Exactly solvable pieces for the SU(6) Heisenberg model on the frustrated bilayer triangular lattice, J = (1, 1, 2/3)

SU(6) spins, each with six colours, sit on the infinite frustrated bilayer triangular lattice. Its 2D cell has two sites (A1, A2), and A1(1,0) is A1 shifted by (1,0) cells. Each cell's 13 bonds form three symmetry classes:
class 1, J₁ = 1: A1–A1(1,0), A1–A1(0,1), A1–A1(1,−1), A2–A2(1,0), A2–A2(0,1), A2–A2(1,−1) (in a layer, making separate nets)
class 2, J₂ = 1: A1–A2 (rungs, making dimers)
class 3, J₃ = 2/3: A1–A2(1,0), A1–A2(−1,0), A1–A2(0,1), A1–A2(0,−1), A1–A2(1,−1), A1–A2(−1,1) (diagonals between the layers, making a connected net)
H = Σ J Pᵢⱼ counts each bond once, and Pᵢⱼ swaps two sites' colours. Bound the ground-state energy per site, e.

Decimal bounds are rounded outwards (lower ones down, upper ones up). Gaps and percentages come from the printed numbers.

Let pₖ be the mean of ⟨P⟩ over class k. The classes have 3, 1/2 and 3 bonds per site, so e = 3p₁ + (1/2)p₂ + 2p₃. An operator inequality on a small piece, averaged over its symmetry copies, constrains p₁, p₂ and p₃ in any state. Minimizing e under such constraints gives a lower bound. A piece's sites are numbered as listed. The sum C of all swaps within a set equals Σ (column − row) over the boxes of its Young diagram, which has at most six rows, and subsets' diagrams combine by the Littlewood–Richardson rule. Diagrams are given by row lengths, in the order of the C terms.

Single bonds allow −1 ≤ p₁, p₂, p₃ ≤ 1, so e ≥ −11/2, with the optimum p = (−1, −1, −1).

Stars.
(a) On the seven-arm star {A1, A2, A1(1,0), A1(−1,0), A1(0,1), A1(0,−1), A1(1,−1), A1(−1,1)}, P₁₂+P₁₃+P₁₄+P₁₅+P₁₆+P₁₇+P₁₈ = C(1…8) − C(2…8) has minimum −5, at [2,2,1⁴] [2,2,1³] (C = −14, −9) and [3,1⁵] [3,1⁴] (C = −12, −7), and next −4, for example at [2³,1,1] [2³,1] (C = −10, −6). Its bonds 1–3, 1–4, 1–5, 1–6, 1–7, 1–8 (class 1) and 1–2 (class 2) give 6p₁ + p₂ ≥ −5, which the last optimum's −7 violates.
(b) On the 13-arm star {A1, A2, A1(1,0), A1(−1,0), A1(0,1), A1(0,−1), A2(1,0), A2(−1,0), A2(0,1), A2(0,−1), A1(1,−1), A1(−1,1), A2(1,−1), A2(−1,1)}, the sum of the 13 swaps = C(1…14) − C(2…14) has minimum −5, at [3³,2,2,1] [3³,2,2] (C = −17, −12), [3⁴,1,1] [3⁴,1] (C = −15, −10), [4,3,2³,1] [4,3,2³] (C = −14, −9) and others, and next −4. Its six class-1, one class-2 and six class-3 bonds give 6p₁ + p₂ + 6p₃ ≥ −5, which the last optimum's −13 violates.
By (a) and (b), e = (1/6)(6p₁ + p₂) + (1/3)(6p₁ + p₂ + 6p₃) ≥ −5/6 − 5/3 = −5/2, now at p = (−5/6, 0, 0).

Simplices gain nothing, as p = (−5/6, 0, 0) still satisfies all 6 inequalities kept for these pieces, which aren't listed here.

Complete multipartite pieces.
(c) On the complete bipartite graph of 2 + 12 sites {A1, A2, A1(1,0), A1(−1,0), A1(0,1), A1(0,−1), A2(1,0), A2(−1,0), A2(0,1), A2(0,−1), A1(1,−1), A1(−1,1), A2(1,−1), A2(−1,1)}, the sum of the 24 swaps = C(1…14) − C(3…14) − C(1,2) has minimum −10, at [3,3,2⁴] [3,3,2³] [2] (C = −21, −12, 1) and [4,2⁵] [4,2⁴] [2] (C = −19, −10, 1), and next −9, for example at [3³,2,2,1] [3³,2,1] [2] (C = −17, −9, 1). Its twelve class-1 and twelve class-3 bonds give 12p₁ + 12p₃ ≥ −10, which the last optimum's −10 just meets.
They gain nothing, as p = (−5/6, 0, 0) still satisfies all 28 inequalities kept for these pieces. The others aren't listed here.

Pieces with weighted inner bonds gain nothing, as p = (−5/6, 0, 0) still satisfies all 918 inequalities kept for these pieces, which aren't listed here.

Trial states give upper bounds.
A group of n sites, antisymmetrized in n colours, has P = −1 inside. Between groups of n and m sites with s colours in common, ⟨P⟩ = s/(nm).
Colour {A1, A1(1,0), A2(1,0), A1(1,−1), A2(1,−1)} with 1,2,3,4,5 and {A2, A1(0,1), A2(0,1), A1(−1,1), A2(−1,1)} with 1,2,3,4,6, and repeat by (2,−3) and (1,1). Then p₁ = (8 × (−1) + 16 × 4/25 + 6 × 1/5)/30 = −53/375, p₂ = (4 × (−1) + 4/25)/5 = −96/125 and p₃ = (8 × (−1) + 16 × 4/25 + 6 × 1/5)/30 = −53/375, so e ≤ −409/375 < −1.0906.
Colour {A1, A2, A1(1,0), A1(0,1), A2(1,0), A2(0,1)} with 1,2,3,4,5,6, and repeat by (1,1) and (1,−2). Then p₁ = (6 × (−1) + 12 × 1/6)/18 = −2/9, p₂ = −1 and p₃ = (6 × (−1) + 12 × 1/6)/18 = −2/9, so e ≤ −29/18 < −1.6111.
Random colours have e = 11/12, and the second state gains 91/36 on that.

Each row keeps the pieces above it, except in the last column. Gaps run from the exact fractions above to the −29/18 of the second state, relative to that gain.
pieces added | inequalities kept for these pieces (the strongest for each left side) | e ≥ | gap | e ≥ from these and single bonds
single bonds | 6 | −5.5000 | 154% | −5.5000
stars | 13 | −2.5000 | 35% | −2.5000
simplices | 6 | −2.5000 | 35% | −5.5000
complete multipartite pieces | 28 | −2.5000 | 35% | −3.1667
pieces with weighted inner bonds | 918 | −2.5000 | 35% | −3.5000
The last column also rests on:
  6p₁ + 2p₂ + 3p₃ ≥ −7, from weights 1 (1–3, 1–4, 1–5, 1–6, 1–7, 1–8, 2–3, 2–4, 2–5, 2–6, 2–7, 2–8) and −1 (1–2) on the 8-site piece {A1, A2(1,0), A2, A1(1,0), A1(0,1), A2(0,1), A1(1,−1), A2(1,−1)}
  18p₁ + 2p₂ + 18p₃ ≥ −22, from weights 2 (1–5, 1–6, 1–7, 1–8, 2–5, 2–6, 2–7, 2–8, 3–5, 3–6, 3–7, 3–8, 4–5, 4–6, 4–7, 4–8) and 1 (5–6, 5–7, 5–8, 6–7, 6–8, 7–8) on the 8-site piece {A1(0,1), A2(0,1), A1(1,−1), A2(1,−1), A1, A2, A1(1,0), A2(1,0)}
  for complete multipartite pieces, e = p₁ + (1/2)p₂ + (1/6)(12p₁ + 12p₃) ≥ −1 − 1/2 − 5/3 = −19/6
  for pieces with weighted inner bonds, e = (1/2)p₁ + (1/6)(6p₁ + 2p₂ + 3p₃) + (1/12)(18p₁ + 2p₂ + 18p₃) ≥ −1/2 − 7/6 − 11/6 = −7/2
Of the inequalities kept in all rows together, 960 aren't printed above, as no bound in the table needs them.

So −2.5000 ≤ e ≤ −1.6111. The second state leaves slack 8/3 in (a) and 4/3 in (b). Multiplied by 1/6 and 1/3, that is 50% and 50% of the gap of 8/9. With e ≤ −29/18, single bonds and the lettered inequalities force p₁ ≤ 0.223; −0.889 ≤ p₃ ≤ 0.445.

Varying J₃ alone also uses:
  −p₁ + 4p₃ ≥ −3, from weights 2 (1–2, 1–3) and −1 (2–3) on the triangle {A1, A2(1,0), A2(0,1)}
The bound is then a broken line:
J₃ | optimal p | e ≥
0 to 1 | (−5/6, 0, 0) | −5/2
1 to 2 | (−1/15, 0, −23/30) | −1/5 − (23/10)J₃